Counting the levels of FH⁹⁺ under −4.5 at R = 1

An electron in ℝ³ has H = −½Δ − 9/r_A − 1/r_B in atomic units, with A and B fixed 1 apart. How many states, not counting spin, lie below E = −4.5?

Intervals for energies are rounded outwards (lower ends down, upper ends up). The percentage comes from the printed numbers.

The united atom, of charge 10, has n < 10/3 there, or 1 + 4 + 9 = 14 states. The classical phase space holds 11.7. None of this is a proof.

With ξ = r_A+r_B, η = r_B−r_A and axial angular momentum ±m, 2r_Ar_B(H + 4.5) splits into
X = −∂(ξ²−1)∂ + m²/(ξ²−1) + 2.25(ξ²−1) − 10ξ and Y = −∂(1−η²)∂ + m²/(1−η²) + 2.25(1−η²) − 8η.
Its positive prefactor keeps the number of negative directions, so each pair of eigenvalues with αᵢ + βⱼ < 0 is one level under −4.5, whose united-atom name has l = j+m and n = i+l+1. On Laguerre and Legendre series X and Y are diagonal plus squares. Dropping all squares gives αᵢ ≥ 3(2i+m+1) − m²/4 − 160/9 and βⱼ ≥ l(l+1) − 8. Keeping the squares among the first N and L coefficients raises these floors, and setting the other coefficients to zero gives ceilings. That brackets the number of levels at each m:
N | L | m=0 | m=1 | m=2 | m≥3 | states | time
0 | 0 | 0–14 | 0–10 | 0–3 | 0–1 | 0–42 | 1 ms
2 | 3 | 4–10 | 3–4 | 1 | 0 | 12–20 | 6 ms
3 | 5 | 6–7 | 3 | 1 | 0 | 14–15 | 8 ms
4 | 7 | 6 | 3 | 1 | 0 | 14 | 9 ms

Here are the eigenvalues, each certified to a unit in its last place, and the last β with which each α has a negative sum. All of them grow with m, so the first empty m ends the list.
m = 0: α = −10.7, −5.6, 2.2, 12.2, …; β = −3.7, 3.9, 8.6, 13.8, …. −10.7 pairs up to 8.6 (1sσ to 3dσ); −5.6 pairs up to 3.9 (2sσ, 3pσ); 2.2 pairs up to −3.7 (3sσ).
m = 1: α = −9.7, −2.6, 6.5, …; β = 1.0, 7.7, 13.7, …. −9.7 pairs up to 7.7 (2pπ, 3dπ); −2.6 pairs up to 1.0 (3pπ).
m = 2: α = −8.3, 0.3, …; β = 6.4, 13.5, …. −8.3 pairs up to 6.4 (3dδ).
m = 3: α = −6.7, …; β = 13.1, …. No sum is negative.
That makes exactly 6 + 2×(3 + 1) = 14 states.

The last level in is 3sσ, in [−5.00, −4.99], and the first out is 4dσ, in [−3.31, −3.30]. Phase space was 16% too low.

At R = 2, X's last terms become 9(ξ²−1) − 20ξ, and Y's 9(1−η²) − 16η.
m = 0: α = −16.9, −7.0, 6.8, 23.4, …; β = −8.5, 5.0, 14.4, 19.1, …. −16.9 pairs up to 14.4 (1sσ to 3dσ); −7.0 pairs up to 5.0 (2sσ, 3pσ); 6.8 pairs up to −8.5 (3sσ).
m = 1: α = −13.2, −1.0, 14.3, …; β = −0.9, 11.1, 19.0, …. −13.2 pairs up to 11.1 (2pπ, 3dπ); −1.0 pairs up to −0.9 (3pπ).
m = 2: α = −9.2, 4.9, …; β = 7.2, 17.8, …. −9.2 pairs up to 7.2 (3dδ).
m = 3: α = −4.9, …; β = 15.8, …. No sum is negative.
That makes exactly 6 + 2×(3 + 1) = 14 states.

At R = 4, X's last terms become 36(ξ²−1) − 40ξ, and Y's 36(1−η²) − 32η.
m = 0: α = −30.6, −9.0, 16.6, 45.5, …; β = −18.4, 7.0, 28.4, 39.1, …. −30.6 pairs up to 28.4 (1sσ to 3dσ); −9.0 pairs up to 7.0 (2sσ, 3pσ); 16.6 pairs up to −18.4 (3sσ).
m = 1: α = −20.9, 2.8, 30.2, …; β = −4.8, 18.8, 37.5, …. −20.9 pairs up to 18.8 (2pπ, 3dπ); 2.8 pairs up to −4.8 (3pπ).
m = 2: α = −11.1, 14.7, …; β = 9.1, 30.7, …. −11.1 pairs up to 9.1 (3dδ).
m = 3: α = −1.1, …; β = 23.1, …. No sum is negative.
That makes exactly 6 + 2×(3 + 1) = 14 states.